Temple and Schur bounds for V₅ as an edge-capped square

All 5 sites are V⁴⁺ (s = 1/2). H = Σ J Sᵢ·Sⱼ over 6 bonds (model values, cm⁻¹):
J = 200 on 1–4, 2–3, 3–4
J = 150 on 1–2
J = 80 on 2–5
J = 60 on 1–5
Bound E(S), the lowest energy of total spin S, and find the ground state's spin.

Bounds are rounded outwards (lower ones down, upper ones up), and the terms of Schur's sum are rounded up. Errors and differences come from the printed numbers.

With S(…) summing spins, H is H₀ = 200 S(1,3)·S(2,4) plus V = −50 S₁·S₂ + 60 S₁·S₅ + 80 S₂·S₅. If S(1,3), S(2,4) and S(1,2,3,4) have spins a, b and c, H₀ has Kambe's levels ε = −100 a(a+1) − 100 b(b+1) + 100 c(c+1). Piece by piece,
  60 S₅·S(1,2) ≥ −60×(1/2)×(1 + 1) = −60
  −50 S₁·S₂ ≥ −50×(1/2)×(1/2) = −12.5
  20 S₂·S₅ ≥ −20×(1/2)×(1/2 + 1) = −15
Pairs in several pieces get their full J: 60 + 20 = 80 on 2–5. So V ≥ −60 − 12.5 − 15 = −87.5.

By Weyl, a sector's nth level is at least its nth ε − 87.5; ρ is this bound for n = 2. Its first Kambe state has ⟨H⟩ = η ≥ E, where each bond of V adds J × projection factors × the dot product of the groups it joins. V's squared elements w to other states follow from 6j symbols, and only nonzero ones are listed. Temple gives E ≥ η − Σw/(ρ − η) if η < ρ. The Schur complement gives E ≥ L if L < ρ and Σ w/(ε − 87.5 − L) ≤ η − L.

S = 1/2, 5 multiplets: (a, b, c) = (1, 1, 0) at ε = −400, (1, 1, 1) at −200, (0, 0, 0) at 0, (0, 1, 1) at 0, …
  η = −400 − 50×(1/2)×(1/2)×(−2) + 0 + 0 = −375, and ρ = −287.5.
  To (1, 1, 1) at −200: w = (60 − 80)²×1/8 = 50
  To (0, 0, 0) at 0: w = 50²×3/16 = 468.75
  To (0, 1, 1) at 0: w = 60²×1/16 = 225
  To (1, 0, 1) at 0: w = 80²×1/16 = 400
  Temple: E ≥ −375 − 1143.75/87.5 ≥ −388.08.
  Schur: L = −379.3 works, as 50/91.8 + 468.75/291.8 + 225/291.8 + 400/291.8 ≤ 0.545 + 1.607 + 0.772 + 1.371 = 4.295 ≤ 4.3.

S = 3/2, 4 multiplets: (a, b, c) = (1, 1, 1) at ε = −200, (0, 1, 1) at 0, (1, 0, 1) at 0, (1, 1, 2) at 200.
  η = −200 − 50×(1/2)×(1/2)×(−1) + 60×(1/4)×(1/2) + 80×(1/4)×(1/2) = −170, and ρ = −87.5.
  To (0, 1, 1) at 0: w = (−2×50 + 60)²×1/32 = 50
  To (1, 0, 1) at 0: w = (−2×50 + 80)²×1/32 = 12.5
  To (1, 1, 2) at 200: w = (60 − 80)²×5/64 = 31.25
  Temple: E ≥ −170 − 93.75/82.5 ≥ −171.14.
  Schur: L = −170.87 works, as 50/83.37 + 12.5/83.37 + 31.25/283.37 ≤ 0.6 + 0.15 + 0.111 = 0.861 ≤ 0.87.

Diagonalization certifies −378.954 ≤ E(1/2) ≤ −378.953. Errors from that upper end, relative to η − E ≈ −375 + 378.953 = 3.953, with Schur and Ritz keeping the lowest Kambe states exactly:
  Weyl: ≥ −487.5 (2746%)
  Temple: ≥ −388.08 (231%)
  1 state: ≥ −379.3 (8.8%), ≤ −375 (100%)
  2 states: ≥ −379.22 (6.8%), ≤ −375.32 (92%)

For other spins Weyl gives E(5/2) ≥ 112.5 from (1, 1, 2). So S = 1/2 is lowest, by between −170.87 + 378.953 = 208.083 and −170 + 378.954 = 208.954 cm⁻¹.